An organic radical with 8 nuclei, in a field

An electron spin 1/2 has H = 80 Sᶻ + Σ A S·I (model values, MHz) with 3 × ¹H (I = 1/2, A = 60), 2 × ¹⁹F (I = 1/2, A = 30), 1 × ¹⁹F (I = 1/2, A = −12) and 2 × ¹⁴N (I = 1, A = −20). Bound the lowest energy E at M = Sᶻ + Σ Iᶻ = −7/2, 1/2 and 3/2.

Bounds are rounded outwards (lower ones down, upper ones up), and the pieces' minima and the coefficients in Hψ/ψ are rounded down. Gains and percentages come from the printed bounds.

A star of bonds has no sign problem, so by Perron–Frobenius each group's total spin K is maximal in the lowest state, K = (3/2, 1, 1/2, 2). Give each a piece A S·K + βSᶻ − μm, with m = Sᶻ + Kᶻ. These sum to H − μM if Σβ = 80 + 3μ, and then E ≥ μM + the sum of their minima. Their lower Breit–Rabi levels are −A/4 − μm − ½√(A²(K+½)² + 2Aβm + β²), or AK/2 ± β/2 − μm in the stretched states m = ±(K+½). With μ = 0, β = (50, 30, 0, 0) gives E ≥ −90.664 − 38.424 − 3.000 − 20.000 = −152.088 at every M.

Barta's bound is E ≥ min Hψ/ψ for any ψ > 0, with the off-diagonal elements made negative. View a group as 2K qubits with n up, and take ψ = Π zⁿ. To the diagonal energy, flip-flops add −Σ|A|z(2K − n)/2 with the electron up, and −Σ|A|n/(2z) with it down.

M = −7/2. The basis state Sᶻ = −1/2, Kᶻ = (1/2, −1, −1/2, −2) gives E ≤ −(80 + 60×1/2 − 30×1 + 12×1/2 + 20×2)/2 = −63. With μ = −17 the minima are:
  A = 60, β = 68.7, at m = −1: −15 − 17 − ½√(120² − 8244 + 68.7²) ≥ −84.144
  A = 30, β = 23.9, at m = −1/2: −7.5 − 8.5 − ½√(45² − 717 + 23.9²) ≥ −37.675
  A = −12, β = −21.4, at m = −1 (stretched): −3 + 10.7 − 17 ≥ −9.300
  A = −20, β = −42.2, at m = −3/2: 5 − 25.5 − ½√(50² − 2532 + 42.2²) ≥ −41.410
So E ≥ −84.144 − 37.675 − 9.300 − 41.410 + 59.5 = −113.029. With z = (1.07, 0.349, 0.0938, 0.147), Hψ/ψ is at least:
  electron up, Σn = 1: −110.213 + 62.1n₁ + 20.235n₂ − 5.438n₃ − 8.53n₄, least at (0, 0, 0, 1): −118.743
  electron down, Σn = 2: −3 − 58.038n₁ − 57.98n₂ − 57.966n₃ − 58.028n₄, least at (2, 0, 0, 0): −119.076
So E ≥ −119.076 by Barta. Diagonalizing 13 states certifies [−98.508, −98.507], with ⟨Kᶻ⟩ ≈ (−0.04, −0.80, −0.49, −1.92).

M = 1/2. The basis state Sᶻ = −1/2, Kᶻ = (3/2, 1, 1/2, −2) gives E ≤ −(80 + 60×3/2 + 30×1 − 12×1/2 + 20×2)/2 = −117. With μ = 2 the minima are:
  A = 60, β = 43, at m = 1: −15 − 2 − ½√(120² + 5160 + 43²) ≥ −90.160
  A = 30, β = 27, at m = 1/2: −7.5 − 1 − ½√(45² + 810 + 27²) ≥ −38.350
  A = −12, β = 5, at m = −1 (stretched): −3 − 2.5 + 2 ≥ −3.500
  A = −20, β = 11, at m = −1/2: 5 + 1 − ½√(50² + 220 + 11²) ≥ −20.651
So E ≥ −90.160 − 38.350 − 3.500 − 20.651 + 1 = −151.661. With z = (1.36, 1.37, 6.92, 2.05), Hψ/ψ is at least:
  electron up, Σn = 5: −284.02 + 70.8n₁ + 35.55n₂ + 35.52n₃ + 10.5n₄, least at (0, 0, 1, 4): −206.5
  electron down, Σn = 6: −3 − 52.059n₁ − 25.949n₂ + 5.132n₃ + 5.121n₄, least at (3, 2, 0, 1): −205.954
So E ≥ −206.5 by Barta. Diagonalizing 42 states certifies [−132.820, −132.819], with ⟨Kᶻ⟩ ≈ (1.38, 0.96, 0.35, −1.77).

M = 3/2. The basis state Sᶻ = −1/2, Kᶻ = (3/2, 1, 1/2, −1) gives E ≤ −(80 + 60×3/2 + 30×1 − 12×1/2 + 20×1)/2 = −107. With μ = 4 the minima are:
  A = 60, β = 33, at m = 1: −15 − 4 − ½√(120² + 3960 + 33²) ≥ −88.730
  A = 30, β = 22, at m = 1/2: −7.5 − 2 − ½√(45² + 660 + 22²) ≥ −37.647
  A = −12, β = 11, at m = 0: 3 − ½√(12² + 11²) ≥ −5.140
  A = −20, β = 26, at m = −3/2: 5 + 6 − ½√(50² + 1560 + 26²) ≥ −23.410
So E ≥ −88.730 − 37.647 − 5.140 − 23.410 + 6 = −148.927. With z = (1.4, 2.1, 8.8, 5.7), Hψ/ψ is at least:
  electron up, Σn = 6: −466.8 + 72n₁ + 46.5n₂ + 46.8n₃ + 47n₄, least at (0, 2, 1, 3): −186
  electron down, Σn = 7: −3 − 51.429n₁ − 22.143n₂ + 5.318n₃ + 8.245n₄, least at (3, 2, 1, 1): −188.01
So E ≥ −188.01 by Barta. Diagonalizing 35 states certifies [−126.51, −126.50], with ⟨Kᶻ⟩ ≈ (1.34, 0.94, 0.39, −0.78).

Each bound's distance from the upper end of E's enclosure, relative to that end's gain below the basis state. The last two bounds optimize a log ψ that is quadratic in the n's:
M | gain | pieces | Barta | quadratic, lower | quadratic, upper
−7/2 | 35.507 | 41% | 58% | −98.508 (<0.01%) | −98.507 (<0.01%)
1/2 | 15.819 | 119% | 466% | −136.50 (23%) | −132.747 (0.46%)
3/2 | 19.5 | 115% | 315% | −130.77 (22%) | −126.35 (0.77%)